A donor in a square quantum well in a strong magnetic field

A unit charge sits at the origin, and the electron is kept to 0 < z < 1 by hard walls, with no image forces. In effective atomic units the nonrelativistic electron has H = ½(p + A)² − 500 − 1/r, with A = 500(−y, x, 0), so B = 1000, and the lowest Landau level is at 0. In the 3D continuum, enclose E, the lowest level with L_z = −3.

Bounds, including those on constants and percentages, are rounded outwards (lower ones down, upper ones up), as are the least and greatest depths. Gaps and percentages come from the printed numbers.

Since 1/r ≤ 1/z, one-dimensional hydrogen gives E ≥ −1/2. Binding is measured from the empty well's lowest level, ½π² ≈ 4.934802.

The Landau level n costs 1000n. Let Vₙ(z) be the attraction's element between levels 0 and n. A unit charge at the origin has V₀ = √500·[(15 − 18ζ² + 12ζ⁴ − 8ζ⁶)g + 30ζ − 16ζ³ + 8ζ⁵]/48, with ζ = √500·|z| and g = √π exp(ζ²) erfc ζ. That peaks at (5/16)√(500π) ≤ 12.39, where (Vₙ/V₀)² = 1/16, 9/640 and 5/1024 for n = 1, 2, 3, and falls as 1/|z| − 0.004/|z|³. On n ≥ 1, a computed matrix norm gives 1/r ≤ 0.43n√B, so the attraction and E use at most 0.43/√1000 + 4.9349/1000 ≤ 0.019 of those levels' cost. Completing the square on them puts E between the lowest levels of the 1D wells V₀ and
  W = V₀ + Y/0.981,  Y = Σ Vₙχₙ over all n ≥ 1.
Freezing z gives χₙ = Vₙ/(1000n), and Schur's test allows the smoothed χₙ = (1000n + ½p_z²)⁻¹Vₙ, taken on the whole line. The table's Y is summed from unrounded Vₙ.
z | axial attraction | V₀ | V₁ | V₂ | frozen Y | smoothed Y
0 | ∞ | 12.4 | 3.10 | 1.5 | 0.011 | 0.0095
0.0225 | 44.4 | 11.8 | 2.70 | 1.2 | 0.0082 | 0.0074
0.045 | 22.2 | 10.6 | 1.97 | 0.71 | 0.0042 | 0.0042
0.09 | 11.1 | 8.05 | 0.913 | 0.21 | 8.6e-4 | 9.7e-4
0.18 | 5.56 | 4.99 | 0.234 | 0.024 | 5.5e-5 | 6.2e-5
0.45 | 2.22 | 2.18 | 0.0204 | 4.5e-4 | 4.2e-7 | 4.3e-7

The nodes of u″ = −q²u, q² = 2(depth + ε), count the levels below ε. Take ε = 2.35 with the frozen W's greatest depth in each step, and ε = 2.74 with V₀'s least. Start from u(0) = 0, and carry q and u′/u unrounded.
z | greatest | q | final u′/u | least | q | final u′/u
0 to 0.09 | 12.4 | 5.43 | 10.2 | 8.04 | 4.64 | 10.5
0.09 to 0.13 | 8.06 | 4.56 | 6.63 | 6.39 | 4.27 | 6.83
0.13 to 0.17 | 6.41 | 4.19 | 4.67 | 5.21 | 3.99 | 4.85
0.17 to 0.2 | 5.23 | 3.89 | 3.70 | 4.56 | 3.82 | 3.85
0.2 to 0.24 | 4.58 | 3.72 | 2.73 | 3.9 | 3.64 | 2.87
0.24 to 0.28 | 3.92 | 3.54 | 2.00 | 3.39 | 3.50 | 2.13
0.28 to 0.32 | 3.41 | 3.39 | 1.43 | 3 | 3.39 | 1.54
0.32 to 0.36 | 3.02 | 3.28 | 0.940 | 2.69 | 3.30 | 1.04
0.36 to 0.41 | 2.71 | 3.18 | 0.410 | 2.37 | 3.20 | 0.494
0.41 to 0.45 | 2.39 | 3.08 | 0.0286 | 2.17 | 3.13 | 0.0976
0.45 to 0.5 | 2.19 | 3.01 | −0.428 | 1.96 | 3.07 | −0.374
0.5 to 0.57 | 1.97 | 2.94 | −1.07 | 1.73 | 2.99 | −1.04
0.57 to 0.64 | 1.74 | 2.86 | −1.79 | 1.54 | 2.93 | −1.78
0.64 to 0.74 | 1.55 | 2.79 | −3.18 | 1.34 | 2.86 | −3.20
0.74 to 1 | 1.35 | 2.72 | −3000 | 0.996 | 2.73 | 791 (after a node)
With 0 and 1 nodes, 2.35 ≤ E ≤ 2.74.

With fine steps, and χ₁ to χ_N smoothed and used in the trial f(z)(|0⟩ + Σχₙ|n⟩):
N | lower | upper | gap/binding | seconds
0 | 2.55190 | 2.55212 | 0.0092% | 0.1
1 | 2.55190 | 2.55210 | 0.0084% | 0.09
3 | 2.55190 | 2.55210 | 0.0084% | 0.09
Relative gaps use the electron's binding energy at the best upper bound, 2.382702. The adiabatic approximation, which keeps V₀ alone, has its level between 2.55193 and 2.55212. So the fine steps account for a gap of at most 0.0080%, and that approximation misses at most 0.0093% of the binding. The binding energy is overstated 2.3 times by 1/r ≤ 1/z.

The adiabatic state has ⟨V₀⟩ ≈ 2.46, ⟨z⟩ ≈ 0.47 and √⟨z²⟩ ≈ 0.509 (uncertified), and rms distance from the axis √(8/1000) ≈ 0.0894.

Varying the lower wall's z at fixed width:
lower wall's z | lower | upper
0 | 2.55190 | 2.55210
−0.125 | 1.24185 | 1.24211
−0.25 | −0.54616 | −0.54585
−0.375 | −1.76852 | −1.76818
−0.5 | −2.15898 | −2.15863